Two unequal rooms joined by three doors

The hard box 0 < x < 8, 0 < y < 8 has a thin hard wall at x = 5, open for 0 < y < 2, 3 < y < 4 and 6 < y < 8. Bound the lowest levels of the continuum −∇².

Bounds, including those on the lowest level's shift, are rounded outwards (lower ones down, upper ones up). Gaps, percentages and the shift come from the printed numbers.

Without the wall, the first levels are π²/32 = 0.3084 and 5π²/64 = 0.7711. With the doors shut, the first is 89π²/1600 = 0.5490. At energy E, the mode sin qy with q = mπ/8 has κ = √(q² − E), and with unit value at the wall and zero at both ends, its slope drops there by D = κ(coth 5κ + coth 3κ).

Weinstein's method lowers the levels by relaxing ψ = 0 on the wall to the single condition ∫gψ dy = 0. Take g = 10 on (2, 2.25), 5 on (2.25, 2.75), 11 on (2.75, 3), 12 on (4, 4.25), 5 on (4.25, 5.75) and 8 on (5.75, 6), so that G = ∫g sin qy dy = [10 cos(2q) − 5 cos(9q/4) + 6 cos(11q/4) − 11 cos(3q) + 12 cos(4q) − 7 cos(17q/4) + 3 cos(23q/4) − 8 cos(6q)]/q. At E = 0.528:

m | κ | D | G | G²/D ≤
1 | 0.611382i | −7.367 | 17.718 | −42.61
2 | 0.29808 | 0.7477 | −0.381 | 0.20
3 | 0.9273 | 1.862 | −2.982 | 4.78
4 | 1.3926 | 2.786 | 1.964 | 1.39
5 | 1.824 | 3.648 | −6.856 | 12.89
6 | 2.2414 | 4.483 | −3.898 | 3.39
7 | 2.651 | 5.302 | 2.283 | 0.99
8 | 3.0564 | 6.113 | 4.582 | 3.44
9 | 3.459 | 6.918 | 4.921 | 3.51
10 | 3.859 | 7.718 | −3.921 | 2.00

The later terms add at most 9.41, for a total of at most −0.61. A negative total means that the constraint removes the one level below E, so λ₁ ≥ 0.528. From above, let ψ solve −∇²ψ = Eψ in each room. Across the doors it is piecewise linear, with 0 at the ends and 4 at 1, 5 at 1.5, 6 at 3.5, 5 at 6.5 and 4 at 7. Its transform is F = [2 sin(q) + 12 sin(3q/2) − 10 sin(2q) − 12 sin(3q) + 24 sin(7q/2) − 12 sin(4q) − 10 sin(6q) + 12 sin(13q/2) + 2 sin(7q)]/q². At E = 0.535:

m | κ | D | F | F²D ≤
1 | 0.6170798i | −11.147 | 7.6166 | −646.6
2 | 0.28609 | 0.7322 | 1.133 | 1.0
3 | 0.92353 | 1.855 | 7.010 | 91.2
4 | 1.390 | 2.781 | −2.014 | 11.3
5 | 1.822 | 3.644 | 7.378 | 198.4
6 | 2.240 | 4.480 | 2.466 | 27.3
7 | 2.650 | 5.300 | −1.065 | 6.1
8 | 3.0553 | 6.111 | −2.432 | 36.2
9 | 3.458 | 6.916 | −3.300 | 75.4
10 | 3.8583 | 7.717 | 1.988 | 30.5

The later terms add at most 133.4, for a total of at most −35.8. This has the sign of ∫|∇ψ|² − Eψ², so λ₁ ≤ 0.535. With several functions of each kind the sums become matrices, whose negative eigenvalues count the levels. The first row below starts afresh, with a constant g on each piece of wall and a single hat function in each door, and later rows subdivide these, most finely near the wall's tips.

functions g, ψ | λ₁ | λ₂ | λ₃ | λ₄ | λ₁'s gap/shift | time
2, 3 | 0.525 to 0.537 | 0.945 to 0.986 | 1.132 to 1.186 | 1.40 to 1.58 | 63% | 0.1 s
10, 9 | 0.5283 to 0.5320 | 0.9688 to 0.9745 | 1.145 to 1.163 | 1.512 to 1.534 | 20% | 0.2 s
18, 19 | 0.52955 to 0.53046 | 0.9706 to 0.9721 | 1.151 to 1.156 | 1.519 to 1.525 | 4.8% | 0.3 s
38, 43 | 0.529946 to 0.530022 | 0.9712 to 0.9714 | 1.152 to 1.154 | 1.521 to 1.523 | 0.40% | 0.5 s

The shift of λ₁ from the shut room is 0.01897 to 0.01906, and the table divides by the first. That is 7.9% of what removing the wall would give, with 63% of it open.